¹²⁰La in the d5/2–g7/2 shell model with a contact force, spin 0

¹²⁰La is modelled as seven protons and 13 neutrons outside an inert ¹⁰⁰Sn core, in the finite basis of the orbits 1d5/2 and 0g7/2 at ε = 0 and 0.2 MeV. They interact only through the contact force −C b³ δ(r₁ − r₂), for oscillator orbitals of length b, with C = 60 MeV for pairs of isospin 0 and 80 MeV for isospin 1. Bound E, the lowest of the 92 levels with spin I = 0.

Bounds are rounded outwards (lower ones down, upper ones up). Gaps come from the printed numbers.

Diagonal elements of the interaction V, in MeV:
d5/2–d5/2, J = 0…5: −2.80, −1.14, −0.64, −0.64, −0.27, −1.00
d5/2–g7/2, J = 1…6: −1.62, −0.59, −0.39, −0.40, −0.17, −0.51 (T = 0) and 0, −0.10, 0, −0.22, 0, −0.59 (T = 1)
g7/2–g7/2, J = 0…7: −3.06, −1.20, −0.73, −0.57, −0.36, −0.54, −0.18, −0.94
Between J = 0 pairs in d5/2, g7/2, V ≈ [−2.80, −1.45; −1.45, −3.06].

Average over all determinants of protons (d5/2)⁶ (g7/2)¹, neutrons (d5/2)⁶ (g7/2)⁷. Pair counts times means of the unrounded V, isospin 0 then 1, are 21·(−0.8991) + 45·(−0.5595) for d5/2–d5/2, 24·(−0.4712) + 72·(−0.2094) for d5/2–g7/2 and 3.9375·(−0.7656) + 24.0625·(−0.4375) for g7/2–g7/2. With Σε = 1.6, this centroid, taken without regard to spin, is −82.39.

H is the sum over 190 pairs of V + (ε₁ + ε₂)/19, whose lowest eigenvalues, with their (J, T), are at least −4.376 (0, 1), −2.077 (1, 0), −1.464 (0, 1), −1.327 (1, 0), −1.028 (2, 1), −1.013 (5, 0), −0.916 (7, 0) and −0.796 (3, 0). So E ≥ 190·(−4.376) ≥ −831.44. By Yang's bound one pair state holds at most 20·10/(2·28) = 25/7 pairs, so filling the multiplets gives E ≥ (75/7)·(−4.376) + (75/7)·(−2.077) + (75/7)·(−1.464) + (75/7)·(−1.327) + (375/7)·(−1.028) + (275/7)·(−1.013) + (375/7)·(−0.916) + (5/7)·(−0.796) ≥ −243.56.

Minimizing ⟨H⟩ over two-body density matrices that obey necessary conditions gives a lower bound. Coupled to good angular momentum, the matrix has 43 entries, with ⟨I²⟩ = 0 and ⟨T²⟩ ≥ 12. D, Q and G require ⟨O†O⟩ ≥ 0 for O = aa, a†a† and a†a, and T1 and T2 require ⟨O†O + OO†⟩ ≥ 0 for a†a†a† and a†a†a, in blocks labelled by the rank and isospin of O. Where a row's optimum clearly violates a block not yet imposed, one is named. The last row gives up isospin averaging, to fix exactly Z = 7 valence protons.
conditions | blocks, largest size | E ≥ | gap | violated eigenvalue | time
D | 14, 3 | −489.81 | 19209% | G(1, 0): −10 | 10 ms
DQ | 28, 3 | −141.42 | 2698% | G(1, 0): −1.4 | 30 ms
DG | 30, 4 | −95.74 | 533% | Q(0, 1): −0.30 | 30 ms
DQG | 44, 4 | −91.24 | 319% | T2(7/2, 1/2): −0.11 | 40 ms
+T1 | 63, 17 | −91.24 | 319% | T2(7/2, 1/2): −0.11 | 0.1 s
+T2 | 84, 49 | −89.27 | 226% | – | 0.9 s
+sharp Z | 88, 97 | −87.10 | 123% | – | 8 s
From above, diagonalization (4,138 states, 4 s) gives −84.50. So −87.10 ≤ E ≤ −84.50 MeV, with the lower bound from the +sharp Z row, whose own certificate isn't printed. Gaps to that upper bound are shares of 2.11 MeV, the trial state's gain below the centroid.

In the trial state, the DQG certificate's squares make up its gap of 6.74 MeV (T² 98%, G 1%, Q 1%). Of its 16 G blocks, these matter most. Listed, from unrounded values, are the lowest eigenvalue at the DQ optimum, the MeV lost if the block is dropped, its squares' value in the trial state, and the main transitions in its leading square (where that is well determined).
block | eigenvalue | loss | value | transitions
(1, 0) | −1.41 | 6.0 | <0.001 | –
(3, 0) | −1.23 | 5.8 | <0.001 | 56% g7/2→g7/2, 40% d5/2→d5/2
(5, 0) | −1.22 | 4.1 | 0.001 | 35% g7/2→d5/2, 30% g7/2→g7/2, 19% d5/2→d5/2
(7, 0) | −0.48 | 0.80 | <0.001 | 100% g7/2→g7/2
(6, 0) | −0.78 | 0.53 | 0.01 | 62% g7/2→d5/2, 38% d5/2→g7/2
(4, 0) | −0.81 | 0.011 | <0.001 | 71% g7/2→d5/2, 29% d5/2→g7/2

The orbits' occupations (uncertified), and the number of pairs in the fullest J = 0 isotriplet:
optimum | d5/2 | g7/2 | pairs
DQ | 8.14 | 11.86 | 16.41
DQG | 9.49 | 10.51 | 4.03
+T1 | 9.49 | 10.51 | 4.03
+T2 | 9.86 | 10.14 | 3.85
diagonalization | 9.29 | 10.71 | 3.54

With ⟨H⟩ ≤ −84.5 added, the last rung proves that the lowest state has, on average, 6.33 to 11.66 nucleons in d5/2 and 8.34 to 13.67 in g7/2. So d5/2 holds at least 0.34 fewer than the 12 of simple filling.